The hyperfine ground state of a metal ion with 15 nuclei

A spin 1/2, S₁, has H = Σ A S₁·I (model values, MHz) with 1 × ⁵¹V (I = 7/2, A = 50), 1 × ¹⁹F (I = 1/2, A = 8), 4 × ¹⁹F (I = 1/2, A = 6), 4 × ¹H (I = 1/2, A = 5), 1 × ¹⁴N (I = 1, A = 1) and 4 × ³¹P (I = 1/2, A = −10). Bound the lowest energy E₀.

Bounds are rounded outwards (lower ones down, upper ones up), term by term in the sums for δ. Errors come from the printed bounds.

E₀ is at least the sum of the minima of H's parts, and for spins a ≤ b a dot product lies between −a(b+1) and ab. Nucleus by nucleus, E₀ ≥ −50×(1/2)×(7/2 + 1) − 8×(1/2)×(1/2 + 1) − 4×6×(1/2)×(1/2 + 1) − 4×5×(1/2)×(1/2 + 1) − 1×(1/2)×(1 + 1) − 4×10×(1/2)×(1/2) = −162.5.

Call the groups' total spins S₂ to S₇. A star of bonds has no sign problem, so by Perron–Frobenius the ground state has each at its largest size, K = 7/2 for S₂, 1/2 for S₃, 4×1/2 = 2 for S₄, 4×1/2 = 2 for S₅, 1 for S₆ and 4×1/2 = 2 for S₇. Lieb–Mattis gives its total spin, S = |7/2 + 1/2 + 2 + 2 + 1 − 2 − 1/2| = 13/2. The collinear state gives E₀ ≤ −(1/2)×(50×7/2 + 8×1/2 + 6×2 + 5×2 + 1×1 + 10×2) = −111, and group by group E₀ ≥ −50×(1/2)×(7/2 + 1) − 8×(1/2)×(1/2 + 1) − 6×(1/2)×(2 + 1) − 5×(1/2)×(2 + 1) − 1×(1/2)×(1 + 1) − 10×(1/2)×2 = −146.

Slice the couplings into nested layers, each with one coupling to a sum of spins S(…):
  42 S₁·S₂ ≥ −42×(1/2)×(7/2 + 1) = −94.5
  2 S₁·S(2,3) ≥ −2×(1/2)×(4 + 1) = −5
  S₁·S(2,3,4) ≥ −1×(1/2)×(6 + 1) = −3.5
  4 S₁·S(2,3,4,5) ≥ −4×(1/2)×(8 + 1) = −18
  S₁·S(2…6) ≥ −1×(1/2)×(9 + 1) = −5
  −10 S₁·S₇ ≥ −10×(1/2)×2 = −10
So E₀ ≥ −136.

The negative couplings give at least −10, and the positive ones can be treated better. For spin 1/2 and A > 0 the ground state has every group up and the central spin down, mixed with single flip-flops. Its energy is −ΣAK/2 − δ, where the secular equation reads δ = Σ A²K/(2ΣAK + 2δ − A). Here 2ΣAK = 404 and A²K = 50²×7/2 = 8750, 8²×1/2 = 32, 6²×2 = 72, 5²×2 = 50, 1²×1 = 1. The right side falls with δ, so upper and lower bounds alternate, starting from half the largest A:
  δ ≤ 25 gives δ ≥ 8750/404 + 32/446 + 72/448 + 50/449 + 1/453 ≥ 21.65 + 0.07 + 0.16 + 0.11 + 0.002 = 21.992
  δ ≥ 21.992 gives δ ≤ 8750/397.984 + 32/439.984 + 72/441.984 + 50/442.984 + 1/446.984 ≤ 21.99 + 0.08 + 0.17 + 0.12 + 0.003 = 22.363
  δ ≤ 22.363 gives δ ≥ 8750/398.726 + 32/440.726 + 72/442.726 + 50/443.726 + 1/447.726 ≥ 21.944 + 0.072 + 0.162 + 0.112 + 0.002 = 22.292
  δ ≥ 22.292 gives δ ≤ 8750/398.584 + 32/440.584 + 72/442.584 + 50/443.584 + 1/447.584 ≤ 21.953 + 0.073 + 0.163 + 0.113 + 0.003 = 22.305
So E₀ ≥ −10 − (404/4 + 22.305) = −133.305.

From above, couple spins of sizes a and b to c (a ⊗ b → c), step by step. In a coupled state Sᵢ acts as gᵢS(X) (projection theorem), with g = 1 at first. Joining X to Y adds the energy G times the product S(X)·S(Y), where G = Σ A gᵢgⱼ over the bonds between them:
  Align S(3,4) to 5/2: g = 1/5 for spin 1/2 and 4/5 for spin 2.
  Align S(5,6) to 3: g = 1/3 for spin 1 and 2/3 for spin 2.
  S₁ with S₂, 1/2 ⊗ 7/2 → 3: product (12 − 0.75 − 15.75)/2 = −2.25, G = 50, energy −112.5; g scales by (0.75 − 2.25)/12 = −1/8 and 9/8.
  S(1,2) with S(3,4), 3 ⊗ 5/2 → 11/2: product (35.75 − 12 − 8.75)/2 = 7.5, G = 8×(−1/8)×(1/5) + 6×(−1/8)×(4/5) = −0.8, energy −6; g scales by (12 + 7.5)/35.75 = 6/11 and 5/11.
  S(1,2,3,4) with S₇, 11/2 ⊗ 2 → 7/2: product (15.75 − 35.75 − 6)/2 = −13, G = −10×(−3/44) = 15/22, energy −195/22; g scales by (35.75 − 13)/15.75 = 13/9 and −4/9.
  S(1,2,3,4,7) with S(5,6), 7/2 ⊗ 3 → 13/2: product (48.75 − 15.75 − 12)/2 = 10.5, G = 5×(−13/132)×(2/3) + 1×(−13/132)×(1/3) = −13/36, energy −91/24.
So E₀ ≤ −112.5 − 6 − 195/22 − 91/24 < −131.15, with S = 13/2.

Diagonalizing 272 states certifies −132.72 ≤ E₀ ≤ −132.71 MHz. Measured from the upper end, and relative to the 21.71 that it gains below the collinear state, the errors are 137% for nuclei, 61% for groups, 15% for layers, 2.7% for δ and 7.2% for the coupled state. At total Sᶻ = 13/2, ⟨Sᶻ⟩ ≈ −0.377 for S₁, 3.139 for S₂, 0.485 for S₃, 1.956 for S₄, 1.964 for S₅, 0.999 for S₆ and −1.666 for S₇.